Choosing N-representability conditions beyond P, Q and G: 5 electrons in 7 orbitals of H₃C···H···BeH with H1 1.12 Å from C and 1.98 Å from Be

The reacting complex H₃C···H···BeH, with H1 1.12 Å from C and 1.98 Å from Be, in a straight line. Its heavy atoms lie along y. Bond lengths in Å: C–H4 1.08. We keep 5 electrons in 7 atom-centred combinations of ROHF/cc-pVDZ orbitals of the doublet, and freeze the other 10. They are 1 = s(H1), 2 = sp(C→H1), 3 = sp(C→H4), 4 = s(H4), 5 = sp(Be), 6 = px(Be), 7 = pz(Be).

H = Σ h_pq E_pq + ½ Σ (pq|rs)(E_pq E_rs − δ_qr E_ps), where E_pq = a_p†a_q + b_p†b_q, and a and b annihilate up and down electrons. Our bounds are for this finite model, defined by these rounded integrals, with h_pq = h_qp, (pq|rs) = (qp|rs) = (rs|pq) and all others zero. Repulsion integrals under 2 were replaced by their mean field. All energies are in millihartree.
h11 = −1827, h22 = −2091, h33 = −2103, h44 = −1665, h55 = −1177, h66 = −913, h77 = −912, h12 = −415, h13 = −45, h14 = −25, h15 = −166, h16 = 3, h23 = −147, h24 = −62, h25 = 25, h26 = 1, h34 = −407, h36 = 9, h45 = −10, h46 = 1, h56 = 11
(11|11) = 891, (11|22) = 505, (11|33) = 386, (11|44) = 268, (11|55) = 333, (11|66) = 240, (11|77) = 240, (22|22) = 764, (22|33) = 636, (22|44) = 376, (22|55) = 219, (22|66) = 174, (22|77) = 174, (33|33) = 784, (33|44) = 494, (33|55) = 193, (33|66) = 158, (33|77) = 158, (44|44) = 803, (44|55) = 164, (44|66) = 139, (44|77) = 138, (55|55) = 426, (55|66) = 348, (55|77) = 348, (66|66) = 366, (66|77) = 327, (77|77) = 366
(12|12) = 15, (13|13) = 6, (15|15) = 7, (23|23) = 65, (24|24) = 6, (34|34) = 16, (56|56) = 52, (57|57) = 52, (67|67) = 19
(11|12) = 21, (11|13) = −21, (11|14) = −6, (11|15) = −7, (11|23) = 25, (11|24) = 14, (11|25) = −3, (11|34) = −8, (11|36) = −2, (11|45) = −2, (22|13) = 4, (22|14) = −4, (22|15) = −9, (22|23) = 29, (22|24) = 19, (22|25) = 3, (22|34) = −21, (22|35) = 3, (22|36) = 2, (33|12) = −22, (33|13) = 14, (33|14) = −4, (33|15) = −4, (33|23) = 30, (33|24) = 8, (33|25) = 5, (33|34) = 4, (33|35) = 6, (33|36) = 4, (33|56) = −2, (44|12) = −8, (44|13) = 11, (44|14) = −3, (44|16) = −2, (44|23) = 24, (44|24) = −17, (44|25) = 2, (44|34) = 29, (44|35) = 4, (44|36) = 2, (44|45) = −2, (44|46) = 2, (44|56) = −9, (55|12) = 2, (55|13) = −8, (55|15) = 4, (55|23) = 7, (55|24) = 5, (55|25) = 4, (55|45) = −4, (66|12) = 2, (66|13) = −5, (66|15) = −4, (66|23) = 5, (66|24) = 4, (66|25) = 2, (66|45) = −3, (77|12) = 2, (77|13) = −5, (77|15) = −4, (77|23) = 5, (77|24) = 3, (77|25) = 2, (77|45) = −3
(12|13) = −2, (12|15) = −2, (12|23) = 6, (13|23) = −5, (13|56) = −2, (16|56) = −2, (17|57) = −2, (23|24) = −5, (23|34) = 7, (23|35) = 2, (23|56) = −3, (24|34) = −2

How cheaply can we bound the energy E of the lowest doublet to within 0.3? The variational 2-RDM (two-electron reduced density matrix) lower bound, or bootstrap, is a semidefinite program. Its unknowns are the one- and two-body moments (expectation values), and it minimizes ⟨H⟩ under conditions that the true state meets. The moments that it finds, the minimizer, need not be those of any state. They can be taken real, and averaged over spin rotations and the changes of orbitals' signs that leave H unchanged. For an open shell, averaging over rotations makes the program smaller but the bound weaker. We start with the sum rules ⟨N⟩ = 5, ⟨E_pq N⟩ = 5⟨E_pq⟩ and ⟨S²⟩ = ¾, and with ⟨O†O⟩ ≥ 0 for every O that removes two electrons (the P condition), adds two (Q) or moves one (G). At each step we try further conditions, going on to larger ones, up to a limit, if none gains much. We shortlist them by their results, and from that list keep the cheapest that meets the target, or else the cheapest that gains at least two thirds as much as the best.

For orbital 1, say, α1 = a1†a1, β1 = b1†b1, α1′ = 1 − α1, n1 = E11, q1 = n1 − 1, S1 is its spin, and s1 and d1 project on single and double occupation. A configuration lists the number of electrons in each orbital. The upper bound comes from a trial state, here the lowest doublet eigenvector, at −6783.613. Its main configurations, with their weights rounded down, are 1111100 31.3%, 0211100 14.1%, 1120100 13.9%, 1102100 8.4%, 2011100 7.9%, 0220100 5.6%. Numbers are computed in floating point unless they are called proved. Proved bounds are rounded outwards. Unproved energies and gains can be off by 1 in their last digit, as we round them so that they add up. Working uses the printed numbers, an expectation value given without working uses the unrounded moments, and a 0 may be a small number rounded.

Step 1. P, Q and G give −6786.518, which leaves a gap of 2.905. We show a few of the moments, rounded, in units of 10⁻⁴. We mostly pick ones that differ a lot from the trial state's, or that a test below depends on.
moment | meaning | trial state | minimizer
q3q5 | excess electrons in sp(C→H4) times excess electrons in sp(Be) | 41 | 70
S1·S2 | spin correlation of s(H1) and sp(C→H1) | −3967 | −3978
S1·S5 | spin correlation of s(H1) and sp(Be) | −556 | −730
S2·S5 | spin correlation of sp(C→H1) and sp(Be) | 488 | 597
S4·S5 | spin correlation of s(H4) and sp(Be) | −10 | 76
E51 | an electron from s(H1) to sp(Be) | 3015 | 3118
E32² | a pair from sp(C→H1) to sp(C→H4) | −68 | −156
Against the trial state, the minimizer changes the terms of H that move no electrons by −3.26. Among the others, it saves most on moving an electron from s(H1) to sp(Be) (−3.69).

Erdahl's T1 condition is ⟨O†O + OO†⟩ ≥ 0 for any sum O of products of three annihilators. The three-body terms cancel. T2 is like T1, but for products of a creator followed by two annihilators. The negative eigenvalues of the whole T1 matrix, over spin orbitals, add up to −485 in those units, with most weight on products of the orbitals 125 (15%), 345 (13%), 234 (6%) and 124 (6%). Those of T2 add up to −2311, led by 5†34 (3%), 2†12 (3%), 3†12 (3%) and 2†34 (3%).

To find the numbered tests, we scan thousands of simple inequalities at the minimizer, and pick a few that it breaks, favouring short ones with a large estimated gain.

(1) An odd number of electrons in s(H1), sp(C→H1) and sp(Be) leaves a net spin. With Y = q1 + q2 + q5 and T = S1 + S2 + S5, Y + 2Tz is odd, so its square is at least 1, and averaging over rotations gives 3Y² + 4T² ≥ 3.
⟨Y²⟩ = ⟨3 − s1 − s2 − s5 + 2 q1q2 + 2 q1q5 + 2 q2q5⟩ = 30000 − 5792 − 5882 − 9163 + 2(−3752) + 2(−458) + 2(−349) = 45
⟨T²⟩ = ⟨¾ s1 + ¾ s2 + ¾ s5 + 2 S1·S2 + 2 S1·S5 + 2 S2·S5⟩ = ¾(5792) + ¾(5882) + ¾(9163) + 2(−3978) + 2(−730) + 2(597) ≈ 7406
⟨3Y² + 4T² − 3⟩ = 3(45) + 4(7406) − 30000 = −241, which is impossible. The trial state gives 105. Mixing in 241/346 ≈ 70% of the trial state would repair it, so alone it can close at most that much of the gap.

T2′ extends T2 by letting each of its two squares add its own single annihilators, on any of the same orbitals, to O.
(2) This tests the amplitude for moving an electron from sp(C→H4) to sp(Be) with the T2′ operators u = E54a3, v = E53a4 and w = q7a4, writing (u,v) for ⟨u†v + vu†⟩.
(u,u) = ⟨½ + ½ q3q4 − ½ q3q5 − ½ q4q5 − 2 S4·S5⟩ = 5000 + ½(−4141) − ½(70) − ½(−74) − 2(76) = 2779.5
(v,v) = ⟨½ + ½ q3q4 − ½ q3q5 − ½ q4q5 − 2 S3·S5⟩ = 5000 + ½(−4141) − ½(70) − ½(−74) − 2(−41) = 3013.5
(w,w) = ⟨1 − n7 + 2 d7⟩ = 10000 − 6 + 2(3) = 10000
(u,v) = ⟨−¼ − ¼ q3q4 + ¼ q3q5 + ¼ q4q5 − S3·S4 + S3·S5 + S4·S5⟩ = −2500 − ¼(−4141) + ¼(70) + ¼(−74) − (−4371) + (−41) + 76 ≈ 2940
(u,w) = ⟨½ E53 − ½ E53n7⟩ = ½(−405) − ½(0) = −202.5
(v,w) = ⟨−E53 + E53n7⟩ = −(−405) + 0 = 405
For O = 18u − 17v + w, (O,O) = 324(2779.5) + 289(3013.5) + 10000 − 612(2940) + 36(−202.5) − 34(405) = −38880.5, which is impossible. The trial state gives 16362.

Braces limit O to some orbitals. Three sets in braces give the orbitals for each of O's three factors. We can ask that a few orbitals have a positive reduced density matrix, with only the electron numbers and spins that the other orbitals can complete. Its higher moments are new unknowns, shared with any other condition on those orbitals.
A condition's cost is its number of Lagrange multipliers: one for an equation or inequality, and r(r + 1)/2 for each spin block with r rows, which makes 3724 for P, Q and G. Its least eigenvalue is that of its matrix at the current minimizer, in the moments' units, with a row for each distinct product of operators. Its gain is the rise in the bound when we add it and solve again. A density matrix has a row for each allowed state. Higher moments are chosen to make the least eigenvalue as large as possible, even where kept conditions share them.
To search for good orbitals for a type of condition, we estimate the gains of many choices, solve with up to three of the most promising, and list the best. Other candidates may just take the orbitals of a numbered test. In all we solve with 15 conditions, and list 7.
condition | cost | least eigenvalue | gain
(1) alone | 1 | – | 0.039
(1) for every choice of orbitals | 35 | – | 0.039
T2′ on {1,7} | 81 | −0.23 | 0.000
density matrix of {1,2,5} | 104 | −1.3 | 0.505
T2′ on {5,7}†{4}{3,7} | 146 | −21 | 0.050
T1 on {1,2,3,5} | 220 | −12 | 0.405
T2 on {1,3,4,5}†{3}{2,4,5} | 378 | −27 | 0.173
We keep the density matrix of {1,2,5}, and the gap falls to 2.400.

Step 2.
moment | meaning | trial state | minimizer
S2·S3 | spin correlation of sp(C→H1) and sp(C→H4) | 97 | 148
S3·S5 | spin correlation of sp(C→H4) and sp(Be) | 9 | −34
S4·S5 | spin correlation of s(H4) and sp(Be) | −10 | 44
E51 | an electron from s(H1) to sp(Be) | 3015 | 3079
E52q3 | an electron from sp(C→H1) to sp(Be), times excess electrons in sp(C→H4) | 60 | 121

The negative eigenvalues of T1 add up to −370, led by 125 (10%), 345 (9%), 234 (8%) and 134 (6%). Those of T2 add up to −1746, led by 2†34 (4%), 1†34 (3%), 5†34 (3%) and 3†12 (3%).

(3) This tests the amplitude for moving an electron from sp(C→H1) to sp(Be) with the T1 operators u = b2a3a4, v = a3a4b5 and w = a2a3b4.
(u,u) = ⟨β2α3α4 + β2′α3′α4′⟩ = ⟨¼ + ¼ q2q3 + ¼ q2q4 + ¼ q3q4 − ⅓ S2·S3 − ⅓ S2·S4 + ⅓ S3·S4⟩ = 5
(v,v) = ⟨α3α4β5 + α3′α4′β5′⟩ = ⟨¼ + ¼ q3q4 + ¼ q3q5 + ¼ q4q5 + ⅓ S3·S4 − ⅓ S3·S5 − ⅓ S4·S5⟩ = 5
(w,w) = ⟨α2α3β4 + α2′α3′β4′⟩ = ⟨¼ + ¼ q2q3 + ¼ q2q4 + ¼ q3q4 + ⅓ S2·S3 − ⅓ S2·S4 − ⅓ S3·S4⟩ = 3015
(u,v) = ⟨−b5†b2 + b5†b2α3 + b5†b2α4⟩ = ⟨⅙ E52 + ⅓ E52q3 + ⅓ E52q4 + ⅙ E32E53 + ⅙ E42E54⟩ = 7
(u,w) = ⟨−a2†b4†b2a4⟩ = ⟨⅔ S2·S4⟩ = −99
(v,w) = ⟨−a4†b5†b4a2⟩ = ⟨−⅙ E52 − ⅙ E52q4 − ⅓ E42E54⟩ = 26
For O = 20u − 16v + w, (O,O) = 400(5) + 256(5) + 3015 − 640(7) + 40(−99) − 32(26) = −2977, which is impossible. The trial state gives 3858.

Doublet or quartet limits O to that spin.
We solve with 19 conditions, and list 10.
condition | cost | least eigenvalue | gain
(3) with any coefficients | 6 | −5.1 | 0.025
T2′ on {2,7} | 81 | −0.09 | 0.000
quartet T2 on {1,2,3,4,5}†{1,4}{3,4} | 120 | −2.5 | 0.030
T1 on {2,3,4,5} | 220 | −20 | 0.186
T1 on {1,2,3,5} | 220 | −6.7 | 0.131
T1 on {1,2,3,4} | 220 | −8.3 | 0.192
T2 on {1,2,4,5}†{3}{4,5,6} | 378 | −13 | 0.173
T2′ on {3,4,5} | 606 | −16 | 0.066
T1 on {1,2,3,4,5} | 875 | −24 | 0.984
T2′ on {1,3,4,5}†{2,4}{2,3,4} | 981 | −19 | 0.351
We keep T1 on {1,2,3,4,5}, and the gap falls to 1.416.

Step 3.
moment | meaning | trial state | minimizer
S1·S5 | spin correlation of s(H1) and sp(Be) | −556 | −620
S3·S5 | spin correlation of sp(C→H4) and sp(Be) | 9 | −32
S4·S5 | spin correlation of s(H4) and sp(Be) | −10 | 35
E51 | an electron from s(H1) to sp(Be) | 3015 | 3074
E63 | an electron from sp(C→H4) to px(Be) | −265 | −388

The negative eigenvalues of T1 add up to −148, led by 346 (14%), 134 (12%), 234 (9%) and 345 (9%). Those of T2 add up to −1019, led by 2†34 (3%), 4†34 (3%), 3†34 (3%) and 1†34 (3%).

Three-positivity is ⟨O†O⟩ ≥ 0 for every O with terms of degree one and three, with the three-body moments as new unknowns.
We solve with 23 conditions, and list 10.
condition | cost | least eigenvalue | gain
T2′ on {1,7} | 81 | −1.7 | 0.005
quartet T2 on {1,2,3,5}†{1,3,4,6}{2,3,4,6} | 820 | −5.4 | 0.191
T1 on {1,2,3,4,6} | 875 | −5.9 | 0.177
T2′ on {1,3,4,5}†{2,4}{2,3,4} | 981 | −3.0 | 0.022
T2′ on {2,3,4,5}†{1,2}{1,2,3} | 981 | −4.2 | 0.182
three-positivity on {3,4,5} | 1094 | −1.5 | 0.013
T1 on {2,4}{1,3,4,5}{2,3,4,5,6} | 1171 | −7.7 | 0.264
quartet T2 on {1,2,3,4,5}†{1,3,4,6}{2,3,4,6} | 1275 | −6.3 | 0.225
T1 on {1,2,3,4,5,6} | 2695 | −9.3 | 0.423
T2′ on {1,2,5}†{2,4}{1,2,3,5,6} | 2793 | −8.4 | 0.211
The last addition has cut the gain of T2′ on {1,3,4,5}†{2,4}{2,3,4} from 0.351 to 0.022. We keep T1 on {1,2,3,4,5,6}, and the gap falls to 0.993.

Step 4. The unit is now 10⁻⁵.
moment | meaning | trial state | minimizer
S1·S7 | spin correlation of s(H1) and pz(Be) | 0 | 21
S2·S7 | spin correlation of sp(C→H1) and pz(Be) | 0 | 23
S3·S5 | spin correlation of sp(C→H4) and sp(Be) | 86 | −299
S4·S5 | spin correlation of s(H4) and sp(Be) | −105 | 309
E51 | an electron from s(H1) to sp(Be) | 30153 | 30647
Against the trial state, the minimizer changes the terms of H that move no electrons by −0.66. Among the others, it saves most on moving an electron from s(H1) to sp(Be) (−1.75).

The negative eigenvalues of T1 add up to −186, led by 125 (22%), 347 (22%), 337 (14%) and 447 (9%). Those of T2 add up to −4655, led by 2†12 (4%), 4†34 (3%), 3†34 (3%) and 1†12 (2%).

(4) While pz(Be) holds one electron, the other orbitals have spin 0 or 1, to make ½ in all. Then S7·S = ½(S² + S7² − (S − S7)²) is ¾ or −¼. So S7·S ≤ ¾ s7.
⟨S7·S⟩ = ⟨¾ s7 + S1·S7 + S2·S7 + S3·S7 + S4·S7 + S5·S7 + S6·S7⟩ = ¾(50) + 21 + 23 + 4 + 10 + 2 + 0 = 97.5
⟨¾ s7 − S7·S⟩ = ¾(50) − 97.5 = −60, which is impossible. The trial state gives 0.

We solve with 9 conditions, and list 6.
condition | cost | least eigenvalue | gain
(4) alone | 1 | – | 0.012
(4) for every choice of orbitals | 7 | – | 0.014
density matrix of {1,2,3,5} | 847 | −1.9 | 0.589
T1 on {2,4}{1,3,4,5}{2,3,4,5,6} | 1171 | 0.11 | 0.000
T2′ on {1,2,4,5}†{2,4}{1,2,4,5} | 1806 | −60 | 0.299
T2 on {1,2,5}†{1,2,3}{1,2,3,4,5} | 2394 | −29 | 0.071
We keep the density matrix of {1,2,3,5}, and the gap falls to 0.404.

Step 5. The unit is now 10⁻⁴.
moment | meaning | trial state | minimizer
d7 | pz(Be) doubly occupied | 1 | 3
S2·S3 | spin correlation of sp(C→H1) and sp(C→H4) | 97 | 108
S2·S4 | spin correlation of sp(C→H1) and s(H4) | −103 | −114
S2·S7 | spin correlation of sp(C→H1) and pz(Be) | 0 | 1
E51 | an electron from s(H1) to sp(Be) | 3015 | 3032

The negative eigenvalues of T2 add up to −182, led by 4†34 (6%), 3†34 (5%), 4†24 (3%) and 5†34 (3%).

(5) This tests the spins and occupations of sp(C→H1) and pz(Be) with the T2 operators u = E72a7 and v = n7a2.
(u,u) = ⟨n7 − d7 − 2 S2·S7⟩ = 7 − 3 − 2(1) = 2
(v,v) = ⟨n7 + 2 d7⟩ = 7 + 2(3) = 13
(u,v) = ⟨−½ n7 − d7⟩ = −½(7) − 3 = −6.5
For O = 2u + v, (O,O) = 4(2) + 13 + 4(−6.5) = −5, which is impossible. The trial state gives 0.

We solve with 8 conditions, and list 5.
condition | cost | least eigenvalue | gain
T2 on {7}†{2}{7} | 4 | −0.75 | 0.001
T2′ on {2,4,7} | 606 | −0.92 | 0.003
density matrix of {1,2,3,4} | 847 | −0.10 | 0.199
T2′ on {1,2,4,5}†{2,4}{1,2,4,5} | 1806 | 0.18 | 0.000
quartet T2 on {1,2,3,4,5,6}†{1,3,4,6}{2,3,4,6} | 1830 | −1.7 | 0.032
We keep the density matrix of {1,2,3,4}, and the gap falls to 0.205.

These five additions cost 5368, and meet the target. Leaving out each addition in turn would lose 0.000, 0.000, 0.234, 0.484 and 0.199. So T1 on {1,2,3,4,5}, the costliest that the target can spare, could now be dropped, which would save 875 and leave a gap of 0.205. For comparison, P, Q and G would leave 0.951 with all of T1 at a cost of 6958, or 0.047 with all of T2′ at a cost of 74781.

For the member of the multiplet with Sz = S, which S₊ annihilates, instead of the average over rotations, P, Q and G alone would cost 10675 and leave an energy gap of 1.341.

For the conditions that we kept, the Lagrange multipliers write H as a constant plus terms with nonnegative expectation values (a sum-of-squares certificate, too long to print). Rounding them and the trial state, checking in exact arithmetic and rounding the result outwards proves −6783.819 ≤ E ≤ −6783.612.
Evaluating the certificate in the trial state shows where the remaining gap is, rounded so as to add up: 0.016 in P, 0.068 in G, 0.082 in T1 on {1,2,3,4,5,6}, 0.021 in the density matrix of {1,2,3,5} and 0.018 in the density matrix of {1,2,3,4}. The other conditions have under 0.001 each.